At which order in the interaction does each density-matrix bound fail? The prop-2-eniminium ion (H₂CCHCHNH₂⁺), (8e, 8o)

The model geometry is planar Cs, with these bond lengths in Å: C1–C2 1.34; C2–C3 1.42; C3–N 1.29; C1–H1 1.08; C1–H2 1.08; C2–H3 1.08; C3–H4 1.09; N–H5 1.02; N–H6 1.02. Angles: C3–C2–C1 122°, N–C3–C2 124°, H3–C2–C1 121°, H1–C1–C2 121°, H2–C1–C2 122°, H4–C3–C2 118°, H5–N–C3 121°, H6–N–C3 122°. Dihedrals: N–C3–C2–C1 180°, C3–C2–C1–H1 180°, H5–N–C3–C2 0°. H is the Coulomb Hamiltonian of 8 electrons in the 8 active orbitals of a ¹A′ CASSCF/def2-SVP solution, with 11 inner orbitals (11 a′) kept full. The orbitals listed are the canonical Hartree–Fock orbitals of this H. This finite model is defined by its integrals in double precision, and its lower bounds say nothing about the continuum.

Orbitals (Cs labels; main atomic weights):
1 (a′): σ(C–C); C2 2s 25%, C3 2p 22%, C2 2p 20%
2 (a′): σ(C–C); C2 2p 48%, C1 2p 19%, C3 2p 18%
3 (a″): π(C3–N); N 2p 58%, C3 2p 33%
4 (a″): π(C1–C2); C2 2p 47%, C1 2p 35%
5 (a″): π*(C1–C2, C3–N); C1 2p 40%, C3 2p 35%
6 (a″): π*(C–C); C2 2p 38%, C3 2p 29%, C1 2p 22%
7 (a′): σ*(C2–C3); C2 2s 34%, C3 2p 20%, C2 2p 19%
8 (a′): σ*(C1–C2); C2 2p 41%, C1 2p 23%, C1 2s 19%

The determinant Φ with occupations |22220000⟩ lies at −171.1696 hartree. E is H's lowest singlet eigenvalue, in millihartree (mEh) from there, and −E will be called the correlation energy. Now let F be Φ's Fock operator and H(λ) = F + λ(H − F), with integrals again in double precision. E(λ) is its lowest singlet eigenvalue minus ⟨Φ|H(λ)|Φ⟩. How do the lower bounds on E(λ)/λ² depend on λ?

Energy bounds are rounded outwards (lower ones down, upper ones up). The gaps and percentages that follow come from the printed numbers.

⟨H⟩ is linear in the one- and two-electron density matrices (the moments), so its minimum under conditions that every state obeys is a lower bound, here certified in interval arithmetic. The minimizing moments are called the optimum. With annihilators a, occupations n = a†a and their total N, ⟨B†B⟩ ≥ 0 for any linear combination B of monomials aa (D), a†a† (Q) or a†a (G). For aaa (T1) or a†aa (T2), the three-electron terms cancel in ⟨B†B + BB†⟩ ≥ 0. The moments are spin-invariant, and obey the sum rules ⟨X(N − 8)⟩ = ⟨XS_z⟩ = 0 for X = 1 or a†a.

The orbital energies are −1080, −901, −758, −587, −63, 173, 609, 786 mEh. As λ → 0, E/λ² tends to the MP2 energy. In it, moving electrons i,j → a,b gives −c(x² + y² − xy)/Δ, with the repulsion integrals x = (i,a|j,b) and y = (i,b|j,a), the rise Δ in orbital energies, and c = 1, 2 or 4 orderings of the indices. The largest terms are:
2,4 → 6,8: (2,6|4,8) = −11 and (2,8|4,6) = −71, so −4×(11² + 71² − 11×71)/2447 = −7.2
4,4 → 5,5: (4,5|4,5) = 86, so −86²/1048 = −7.1
3,3 → 5,5: (3,5|3,5) = 85, so −85²/1390 = −5.2
4,4 → 6,6: (4,6|4,6) = 87, so −87²/1520 = −5.0
1,2 → 7,8: (1,7|2,8) = −71 and (1,8|2,7) = −39, so −4×(71² + 39² − 71×39)/3376 = −4.5
1,4 → 6,7: (1,6|4,7) = 19 and (1,7|4,6) = 58, so −4×(19² + 58² − 19×58)/2449 = −4.3
2,2 → 8,8: (2,8|2,8) = 111, so −111²/3374 = −3.7
From unrounded integrals, all terms add up to −71.24 (uncertified).

Bounds on E/λ², from above by the numerically exact full-CI state Ψ, with each gap as a share of that correlation energy. Pauli caps each spin orbital at one electron, and – was not solved.
λ | weight of Φ | upper | D+Pauli | DQ | DG | DQG | DQG+T1 | DQG+T1+T2
1/32 | 0.99996 | −71.765 | −76893 (107046%) | −326 (354%) | −81.47 (14%) | −78.86 (9.9%) | −73.714 (2.7%) | –
1/16 | 0.99985 | −72.306 | −38935 (53748%) | −324 (348%) | −82.12 (14%) | −79.47 (9.9%) | −74.250 (2.7%) | –
1/8 | 0.9994 | −73.4230 | −19957 (27081%) | −322 (339%) | −83.47 (14%) | −80.73 (10%) | −75.363 (2.6%) | −73.4244 (0.0019%)
1/4 | 0.9973 | −75.8082 | −10465 (13705%) | −319 (321%) | −86.40 (14%) | −83.47 (10%) | −77.765 (2.6%) | −75.8150 (0.0090%)
1/2 | 0.9875 | −81.3233 | −5686 (6892%) | −320 (293%) | −93.45 (15%) | −90.01 (11%) | −83.48 (2.7%) | −81.3633 (0.049%)
1 | 0.921 | −97.225 | −3177 (3168%) | −532 (447%) | −115.59 (19%) | −109.77 (13%) | −100.93 (3.8%) | −97.543 (0.33%)
2 | 0.049 | −191.71 | −1888 (885%) | −1381 (620%) | −228.1 (19%) | −211.8 (10%) | −200.87 (4.8%) | −194.26 (1.3%)
−1/2 | 0.9927 | −63.9663 | −7955 (12336%) | −366 (472%) | −72.74 (14%) | −70.64 (10%) | −66.15 (3.4%) | −63.9898 (0.037%)
−1 | 0.976 | −58.3387 | −4500 (7614%) | −609 (944%) | −67.52 (16%) | −65.44 (12%) | −60.94 (4.5%) | −58.4540 (0.20%)
seconds at λ = 1 | – | – | 0.2 | 0.2 | 0.2 | 0.2 | 0.6 | 5.7

If a gap in E goes as λᵖ, then doubling λ multiplies the gap in E/λ² by 2ᵖ⁻².
conditions | λ | p
D+Pauli | 1/32 to 1/16 | 2 + log₂(38862.694/76821.235) = 1.0
DQ | 1/32 to 1/16 | 2 + log₂(251.694/254.235) = 2.0
DG | 1/32 to 1/16 | 2 + log₂(9.814/9.705) = 2.0
DQG | 1/32 to 1/16 | 2 + log₂(7.164/7.095) = 2.0
DQG+T1 | 1/32 to 1/16 | 2 + log₂(1.944/1.949) = 2.0
DQG+T1+T2 | 1/4 to 1/2 | 2 + log₂(0.0400/0.0068) = 4.6
To judge by these couplings: D+Pauli fails already at first order; DQ, DG, DQG and DQG+T1 get the second-order (MP2) term wrong; DQG+T1+T2 has an error that falls much faster than λ².

An eigenvalue is the least value of a condition's mean square over B with coefficients of norm 1. These are uncertified, like the moments below (– if above −10⁻⁵).
λ | 1/8 | 1/4 | 1/2 | 1 | 2 | −1/2 | −1
G at the DQ optimum | −0.012 | −0.046 | −0.17 | −1.5 | −2.9 | −0.20 | −3.0
T1 at the DQG optimum | −0.00008 | −0.00033 | −0.0014 | −0.0080 | −0.10 | −0.00094 | −0.0031
T2 at the DQG optimum | −0.00016 | −0.00064 | −0.0028 | −0.013 | −0.15 | −0.0018 | −0.0058

At λ = 1/4, the DQ optimum violates G, for example on orbitals 1, 2 [σ(C–C)]. Take B₁ = a†₂↑a₁↓ and B₂ = a†₁↑a₂↓.
rounded mean of | Ψ | DQ
B₁†B₁ = n₁↓(1−n₂↑) = n₁↓ − n₁↓n₂↑ | 0.0004 | −0.0005
B₂†B₂ = (1−n₁↑)n₂↓ = n₂↓ − n₁↑n₂↓ | 0.0002 | −0.0005
B₁†B₂ = a†₁↓a₂↑a†₁↑a₂↓ = −a†₁↑a†₁↓a₂↓a₂↑ | −0.0001 | −0.0019
The last column's −0.0005 for B₁ is already impossible, and the cross term makes it worse. For B = B₁ + B₂, ⟨B†B⟩ = −0.0005 − 0.0005 − 2×0.0019 = −0.0048, against 0.0004 in Ψ.

At λ = 1/4, the DQG optimum violates T1, for example on orbitals 4 [π(C1–C2)], 5 [π*(C1–C2, C3–N)] and 6 [π*(C–C)]. Take B₁ = a₅↓a₅↑a₄↑ and B₂ = a₆↑a₅↓a₄↑ (braces are anticommutators).
rounded mean of | Ψ | DQG
{B₁†, B₁} = n₄↑n₅↑n₅↓ + (1−n₄↑)(1−n₅↑)(1−n₅↓) = 1 − n₄↑ − n₅↑ − n₅↓ + n₄↑n₅↑ + n₄↑n₅↓ + n₅↑n₅↓ | 0.00071 | 0.00027
{B₂†, B₂} = n₄↑n₅↓n₆↑ + (1−n₄↑)(1−n₅↓)(1−n₆↑) | 0.00033 | 0.00007
{B₁†, B₂} = −[n₄↑n₅↓ − (1−n₄↑)(1−n₅↓)]a†₅↑a₆↑ = (1 − n₄↑ − n₅↓)a†₅↑a₆↑ | −0.00038 | −0.00027
In the last column the cross term's size exceeds the Cauchy–Schwarz limit √(0.00027×0.00007) = 0.00014. For B = B₁ + B₂, ⟨B†B + BB†⟩ = 0.00027 + 0.00007 − 2×0.00027 = −0.00020, against 0.00028 in Ψ.

At λ = 1/4, the DQG optimum violates T2, for example on orbitals 3 [π(C3–N)], 5 [π*(C1–C2, C3–N)] and 6 [π*(C–C)]. Take B₁ = a†₅↓a₆↑a₃↑ and B₂ = a†₅↓a₅↑a₃↑.
rounded mean of | Ψ | DQG
{B₁†, B₁} = n₃↑(1−n₅↓)n₆↑ + (1−n₃↑)n₅↓(1−n₆↑) = n₅↓ − n₃↑n₅↓ + n₃↑n₆↑ − n₅↓n₆↑ | 0.00069 | 0.00038
{B₂†, B₂} = n₃↑n₅↑(1−n₅↓) + (1−n₃↑)(1−n₅↑)n₅↓ | 0.00031 | 0.00013
{B₁†, B₂} = [n₃↑(1−n₅↓) − (1−n₃↑)n₅↓]a†₆↑a₅↑ = (n₃↑ − n₅↓)a†₆↑a₅↑ | −0.00038 | −0.00031
In the last column the cross term's size exceeds the Cauchy–Schwarz limit √(0.00038×0.00013) = 0.00022. For B = B₁ + B₂, ⟨B†B + BB†⟩ = 0.00038 + 0.00013 − 2×0.00031 = −0.00011, against 0.00024 in Ψ.

At λ = 2, the DQ optimum violates G, for example on orbitals 1 [σ(C–C)], 3 [π(C3–N)] and 8 [σ*(C1–C2)]. Take B₁ = a†₁↑a₃↑ and B₂ = a†₈↑a₃↑.
rounded mean of | Ψ | DQ
B₁†B₁ = (1−n₁↑)n₃↑ = n₃↑ − n₁↑n₃↑ | 0.059 | 0.083
B₂†B₂ = n₃↑(1−n₈↑) = n₃↑ − n₃↑n₈↑ | 0.574 | −0.118
B₁†B₂ = −n₃↑a†₈↑a₁↑ | 0.015 | 0.462
The last column's −0.118 for B₂ is already impossible, and the cross term makes it worse. For B = B₁ − B₂, ⟨B†B⟩ = 0.083 − 0.118 − 2×0.462 = −0.959, against 0.603 in Ψ.

At λ = −1, the DG optimum violates Q, for example on orbitals 3 [π(C3–N)], 4 [π(C1–C2)], 5 [π*(C1–C2, C3–N)] and 6 [π*(C–C)]. Take B₁ = a†₆↑a†₆↓, B₂ = a†₅↑a†₅↓, B₃ = a†₄↑a†₄↓ and B₄ = a†₃↑a†₃↓.
rounded mean of | Ψ | DG
B₁†B₁ = (1−n₆↑)(1−n₆↓) = 1 − n₆↑ − n₆↓ + n₆↑n₆↓ | 0.9892 | 0.9888
B₂†B₂ = (1−n₅↑)(1−n₅↓) = 1 − n₅↑ − n₅↓ + n₅↑n₅↓ | 0.9879 | 0.9876
B₃†B₃ = (1−n₄↑)(1−n₄↓) = 1 − n₄↑ − n₄↓ + n₄↑n₄↓ | 0.0072 | 0.0080
B₄†B₄ = (1−n₃↑)(1−n₃↓) = 1 − n₃↑ − n₃↓ + n₃↑n₃↓ | 0.0037 | 0.0056
B₁†B₂ = a₆↓a₆↑a†₅↑a†₅↓ = a†₅↑a†₅↓a₆↓a₆↑ | 0.0043 | 0.0057
B₁†B₃ = a₆↓a₆↑a†₄↑a†₄↓ = a†₄↑a†₄↓a₆↓a₆↑ | 0.0489 | 0.0539
B₁†B₄ = a₆↓a₆↑a†₃↑a†₃↓ = a†₃↑a†₃↓a₆↓a₆↑ | 0.0233 | 0.0341
B₂†B₃ = a₅↓a₅↑a†₄↑a†₄↓ = a†₄↑a†₄↓a₅↓a₅↑ | 0.0633 | 0.0739
B₂†B₄ = a₅↓a₅↑a†₃↑a†₃↓ = a†₃↑a†₃↓a₅↓a₅↑ | 0.0468 | 0.0478
B₃†B₄ = a₄↓a₄↑a†₃↑a†₃↓ = a†₃↑a†₃↓a₄↓a₄↑ | 0.0035 | 0.0007
For B = B₁ + B₂ − 8B₃ − 6B₄, the last column gives ⟨B†B⟩ = 0.9888 + 0.9876 + 64×0.0080 + 36×0.0056 + 2×0.0057 − 16×0.0539 − 12×0.0341 − 16×0.0739 − 12×0.0478 + 96×0.0007 = −0.2590, against 0.2793 in Ψ.

The DQ gap is 24 times the DG gap with repulsion (λ = 1), and 60 times it with attraction (λ = −1).